Classical spins with Dzyaloshinskii–Moriya terms on the kagome lattice, with J₁ and D₁

The infinite kagome lattice consists of the integer points (x, y) with x and y not both even, with metric R² = x² + xy + y². Each site has a classical unit vector S in three dimensions, and each pair of class 1 has the energy J₁ S·S′ + D₁ n·(S×S′). For the separation (x, y) from S to S′, n is the shortest integer vector along (x + y, −x, −y).

class | R² | example | pairs per site
1 | 1 | (1,0) to (0,1) | 2

Bound the ground-state energy per site, E₀, for (J₁, D₁) = (1, 4), (−3, −2), (−2, 5) and (1, 1).

Decimal bounds are rounded outwards (lower ones down, upper ones up). Gaps come from the printed bounds.

The Luttinger–Tisza method relaxes |S| = 1 on every site to ⟨|S|²⟩ = 1 on average. The energy is then a quadratic form in Fourier modes, so E₀ ≥ min λ(k), where λ is the lowest eigenvalue of Λ = ½ Σ M e^(ik·r), summed over the separations r from one sublattice to another, with M the matrix of a bond S·MS′. Here k·r = ux + vy, and the sublattices are those of (0,1), (1,0) and (1,1). The nonzero upper entries are
Λ(1x,2x) = Λ(1y,2y) = Λ(1z,2z) = J₁ cos(u−v)
Λ(1x,2y) = Λ(1x,2z) = D₁ i sin(u−v)
Λ(1x,3x) = Λ(1y,3y) = Λ(1z,3z) = J₁ cos u
Λ(1x,3z) = Λ(1y,3z) = D₁ i sin u
Λ(1y,2x) = Λ(1z,2x) = −D₁ i sin(u−v)
Λ(1z,3x) = Λ(1z,3y) = −D₁ i sin u
Λ(2x,3x) = Λ(2y,3y) = Λ(2z,3z) = J₁ cos v
Λ(2x,3y) = Λ(2z,3y) = −D₁ i sin v
Λ(2y,3x) = Λ(2y,3z) = D₁ i sin v

Symmetric points of the zone, with some exact eigenvalues, are:
k₁ = (0°, 0°): −J₁ (×6), 2J₁ (×3)
k₂ = (90°, 0°): −J₁, J₁, and seven more
k₃ = (−60°, 60°): J₁/2, and eight more

For (1, 4), the largest singular value of M is √33 in class 1, so term by term E₀ ≥ −2·√33 ≥ −11.49.
In floating point, λ = −1, −7.8038, −7.4248 at the symmetric points. The least found is −7.8038, at k₂. A grid of N steps along each reciprocal period misses at most B(2π/N)²/8, where B sums bounds on Λ's second derivatives in those phases. With B = 7, the grids N = 8, 64, 8192 (refined only where needed, in interval arithmetic) each have the least λ = −7.8038, and so prove E₀ ≥ −8.35, −7.8123, −7.8039, in 0.3 s. The eigenvector at (90°, 0°) would need |S|² = (1.5268, 0.7366, 0.7366) on the sublattices.
Noncoplanar spins, optimized in the 12-site cell with periods (4,0), (0,4) (directions not listed), have energies per site, coupling by coupling, of (0.30299, −7.84387) and E ≤ −7.5408. So −7.8039 ≤ E₀ ≤ −7.5408. Relative to the size of the upper bound, the gaps were 52% (terms) and 3.5% (Luttinger–Tisza).

For (−3, −2), the largest singular value of M is √17 in class 1, so term by term E₀ ≥ −2·√17 ≥ −8.25.
Here λ = −6, −5.4244, −5.1530 at the symmetric points. The least found is −7.2089, at k = (23.2°, −23.2°). With B = 6, the grids N = 8, 64, 8192 have the least λ = −7.2077, −7.2087, −7.20886, and so prove E₀ ≥ −7.68, −7.2160, −7.2089, in 3 s. The eigenvector there would need |S|² = (1.0467, 1.0467, 0.9066) on the sublattices.
Noncoplanar spins, optimized in the 24-site cell with periods (2,2), (8,−8) (directions not listed), have energies (−5.08667, −2.10892) and E ≤ −7.1955. So −7.2089 ≤ E₀ ≤ −7.1955. The gaps were 15% (terms) and 0.19% (Luttinger–Tisza).

For (−2, 5), the largest singular value of M is √54 in class 1, so term by term E₀ ≥ −2·√54 ≥ −14.70.
Here λ = −4, −10.6485, −10.4462 at the symmetric points. The least found is −10.7062, at k = (77.1°, 0°). With B = 19/2, the grids N = 8, 64, 8192 have the least λ = −10.6572, −10.7053, −10.7062, and so prove E₀ ≥ −11.39, −10.717, −10.7063, in 0.6 s. The eigenvector there would need |S|² = (1.38, 0.81, 0.81) on the sublattices.
Noncoplanar spins, optimized in the 12-site cell with periods (4,0), (0,4) (directions not listed), have energies (−0.85468, −9.76105) and E ≤ −10.6157. So −10.7063 ≤ E₀ ≤ −10.6157. The gaps were 38% (terms) and 0.85% (Luttinger–Tisza).

For (1, 1), the largest singular value of M is √3 in class 1, so term by term E₀ ≥ −2·√3 ≥ −3.47.
Here λ = −1, −2, −1.7790 at the symmetric points. The least found is −2.0480, at k = (63.7°, 0°). With B = 5/2, the grids N = 8, 64, 8192 have the least λ = −2.0454, −2.04796, −2.0480, and so prove E₀ ≥ −2.24, −2.0510, −2.0481, in 1 s. The eigenvector there would need |S|² = (1.474, 0.763, 0.763) on the sublattices.
Noncoplanar spins, optimized in the 6-site cell with periods (2,0), (−2,4) (directions not listed), have energies (−0.40920, −1.56449) and E ≤ −1.9736. So −2.0481 ≤ E₀ ≤ −1.9736. The gaps were 76% (terms) and 3.8% (Luttinger–Tisza).